A moment hierarchy for spins 1/2 on a polyhedron of 4 triangles, 8 pentagons and 2 hexagons

All 20 sites have spin s = 1/2. H = Σ J Sᵢ·Sⱼ over 32 bonds:
J = 1 on the path 1–2–…–20, 1–3, 1–17, 2–8, 4–18, 5–7, 6–10, 9–13, 9–17, 10–18, 11–20, 12–20, 14–16, 15–19
It has 1,048,576 states and 8 site symmetries. Enclose its ground-state energy E₀.

Bounds are rounded outwards (lower ones down, upper ones up). Gaps and percentages come from the printed bounds.

Luttinger–Tisza. As a matrix, J + diag(μ) ⪰ 0 for μ = 1.64 on {1,6,11,16}, 2.06 on {2,3,5,7,12,14,15,20}, 2.6 on {4,8,13,19}, 2.88 on {9,18} and 3.44 on {10,17}. Then H + ½Σ μSᵢ² is a sum of squares, and E₀ ≥ −½Σ μ s(s+1) = −½(4×1.64×0.75 + 8×2.06×0.75 + 4×2.6×0.75 + 2×2.88×0.75 + 2×3.44×0.75) ≥ −17.2800. With s² instead, unentangled states have ⟨H⟩ ≥ −5.7600.

Or split H into solvable pieces and their symmetry images, and add up the minima. S(A) sums the spins on the sites A:
  S₁₀·S(6,9,11,18) ≥ −(1/2)×(2 + 1) = −1.5; likewise S₁₇·S(1,9,16,18)
  S₄·S(3,5,18) ≥ −(1/2)×(3/2 + 1) = −1.25; likewise S₈·S(2,7,9), S₁₃·S(9,12,14) and S₁₉·S(15,18,20)
  0.5 S(1,2,3)² ≥ 0.5×(1/2)×(3/2) = 0.375; likewise S(5,6,7)², S(11,12,20)² and S(14,15,16)²
Subtract the squares' s(s+1) terms, 6×0.75 = 4.5. So E₀ ≥ −2×1.5 − 4×1.25 + 4×0.375 − 4.5 = −11. Luttinger–Tisza's optimum would make S₁₀·S(6,9,11,18) ≈ −2.6, below its minimum.

Singlets on 1–17, 2–3, 4–18, 5–7, 6–10, 8–9, 11–20, 12–13, 14–16, 15–19 give E₀ ≤ −10×0.75 = −7.5.

Matrix-product states of spin 0 keeping 10, 30, 100 and 250 multiplets (4 s) certify E₀ ≤ −9.3224, −9.3993, −9.4028 and −9.4028. From below, minimize ⟨H⟩ over moments that obey ⟨O†O⟩ ≥ 0 for O in a growing span of operators, and two commutator conditions that any ground state meets. Quadratics are Sᵢ·Sⱼ, Sᵢ×Sⱼ and the symmetric traceless tensors SᵢᵃSⱼᵇ. Gaps are relative to the best trial energy, −9.4028:
  the identity and the 20 spins, which is Luttinger–Tisza with the best μ (36 moments, <0.1 s): E₀ ≥ −17.2359, gap 83%
  + quadratics on the 32 bonds (232 moments, 0.2 s): E₀ ≥ −10.5045, gap 12%
  + quadratics on 90 pairs within distance 2 (1104 moments, 2 s): E₀ ≥ −10.2010, gap 8.5%
  + quadratics on all 190 pairs (1986 moments, 11 s): E₀ ≥ −9.9398, gap 5.7%
  + ⟨[H, Sᵢ·Sⱼ×Sₖ]⟩ = 0 (1986 moments, 11 s): E₀ ≥ −9.9079, gap 5.4%
  + ⟨[O†, [H, O]]⟩ ≥ 0 (1986 moments, 42 s): E₀ ≥ −9.8277, gap 4.5%
  + Sᵢ(Sⱼ·Sₖ) and Sᵢ·Sⱼ×Sₖ on connected sites (4415 moments, 88 s): E₀ ≥ −9.5840, gap 1.9%
So −0.47920 ≤ E₀/20 ≤ −0.47014. Entanglement gains at least −5.76 + 9.4028 = 3.6428, and the enclosure's width, 0.1812, is 5.0% of that.

The quadratics gain 7.2961 in reaching −9.9398. That bound falls to −10.1419 (3% of the gain lost) without Sᵢ·Sⱼ, falls to −10.1115 (2% of the gain lost) without Sᵢ×Sⱼ and falls to −9.9588 (under 1% of the gain lost) without the tensors.

Uncertified mean ⟨Sᵢ·Sⱼ⟩ in the last relaxation (trial state in brackets), for 54 of the 190 pairs:
  distance 1: −0.199 (−0.229) on 8 pairs like 1–2, −0.378 (−0.360) on 4 pairs like 1–17, −0.274 (−0.210) on 4 pairs like 2–3, −0.404 (−0.400) on 8 pairs like 2–8, −0.281 (−0.267) on 4 pairs like 4–18, −0.257 (−0.255) on 4 pairs like 9–10
  distance 2: 0.017 (0.019) on 8 pairs like 1–4
  distance 3: −0.095 (−0.131) on 8 pairs like 1–5
  distance 4: 0.136 (0.155) on 2 pairs like 1–6
  distance 5: −0.080 (−0.068) on 4 pairs like 2–20
The pieces' gap of 17% arises as the trial state's unrounded correlations give S₁₀·S(6,9,11,18) ≈ −1.23 against −1.5, S₄·S(3,5,18) ≈ −1.07 against −1.25 and 0.5 S(1,2,3)² ≈ 0.46 against 0.375.

With ⟨H⟩ at most the trial energy, quadratics and commutators certify that in any ground state ⟨Sᵢ·Sⱼ⟩, averaged over the 4 pairs like 2–3, is in [−0.547, 0.108], which leaves its sign open. Likewise S(S+1) ≤ 5.4, so the total spin is at most 1.